Two charged anyons with statistics parameter 1/3 in a trap, between two solvable couplings

Two anyons in a plane gain the phase exp(iπα), α = 1/3, on exchange, and their wavefunction vanishes at contact. They have H = ½(p₁² + p₂² + r₁² + r₂²) + V in oscillator units, with V = 5/r at distance r. E is the lowest level with relative angular momentum −2 + α and an unexcited centre of mass.

Bounds are rounded outwards (lower ones down, upper ones up), and λ's fraction of the way between the solvable couplings is rounded down. Relative errors come from the printed numbers.

Write the state as f(r) times the free r^(5/3) exp(−r²/4). On f, H = 11/3 + K + V, and means ⟨…⟩ have the weight r^(13/3) exp(−r²/2). Here Krᵏ = k rᵏ − k(k + 10/3) rᵏ⁻². With V = λ/r and ε = E − 11/3, f = Σcₖrᵏ needs k(k + 10/3)cₖ = λcₖ₋₁ + (k − 2 − ε)cₖ₋₂, with c₀ = 1.

To end at degree 2 the series needs ε = 2, and then c₁ = (3/13)λ, c₂ = −3/16 + (9/416)λ² and c₃ = −(87/3952)λ + (9/7904)λ³. The largest zero of c₃, λ² = 58/3, λ ≈ 4.396969, gives the nodeless ground state f ≈ 1 + 1.015r + 0.2308r².

To end at degree 3 the series needs ε = 3, and then c₁ = (3/13)λ, c₂ = −9/32 + (9/416)λ², c₃ = −(309/7904)λ + (9/7904)λ³ and c₄ = 27/2816 − (45/21736)λ² + (27/695552)λ⁴. The largest zero of c₄, λ² = 80/3 + √(4177/9), λ ≈ 6.943335, gives likewise f ≈ 1 + 1.602r + 0.7618r² + 0.1097r³.

ε(λ) is concave, being a minimum of linear functions, and λ = 5 lies at least 0.23682 of the way from 4.396969 to 6.943335, so ε ≥ 2 + 0.23682 ≥ 2.2368. The two exact states, used as trial states, give the tangents 2 + 0.603031 × 0.411220 ≤ 2.2480 and 3 − 1.943335 × 0.375990 ≤ 2.2694, whose slopes are their means of 1/r. The chord can be rescaled. Give the first problem 0.77 of the relative kinetic energy and 0.738 of the trap, and the second the rest. They use 4.396969(0.77³ × 0.738)^¼ + 6.943335(0.23³ × 0.262)^¼ ≈ 4.9998 of λ, so ε ≥ (14/3)√(0.77 × 0.738) + (17/3)√(0.23 × 0.262) − 8/3 ≥ 2.2422.

At λ = 5 itself, take ε = 2.212, the best from a scan, and stop at degree 3, working with exact coefficients and rounding only for display:
f ≈ 1 + (15/13)r + 0.33349r² + 0.014157r³
(K + V − 2.212)f ≈ 8.698×10⁻⁵r² + 0.01116r³.
Both are positive, so Barta gives ε ≥ 2.212.
With 2.378 and degree 2:
f ≈ 1 + (15/13)r + 0.31793r²
(K + V − 2.378)f ≈ −0.0003606r − 0.1202r².
Their signs differ everywhere, so the mean energy is lower and ε ≤ 2.378.

⟨Krᵏ⟩ = 0 and ⟨r⟩ = μ = √2 Γ(19/6)/Γ(8/3) ≈ 2.204228 give ⟨r²⟩ = 16/3, ⟨r³⟩ = (19/3)μ, ⟨r⁴⟩ = 352/9, ⟨r⁵⟩ = (475/9)μ and ⟨r⁶⟩ = 9856/27. So Barta's unrounded f has ⟨f²⟩ ≈ 34.683, mean 2.212 + 0.03323855 and variance 0.00021163. The series ends at degree 4 with one change of sign at λ ≈ 4.724, where the second level is therefore at least 4, and it rises with λ, so Temple subtracts 0.00021163/(4 − 2.24523855).

Against the estimate ε ≈ 2.24512521 from 14 powers:
method | ε | relative error
chord | ≥ 2.2368 | 0.37%
rescaled chord | ≥ 2.2422 | 0.13%
series of degree 3 | ≥ 2.212 | 1.5%
Temple | ≥ 2.2451179 | 0.00033%
better tangent | ≤ 2.2480 | 0.13%
series of degree 2 | ≤ 2.378 | 5.9%
mean of Barta's f | ≤ 2.24524 | 0.0051%
Hence 5.9117845 ≤ E ≤ 5.91191.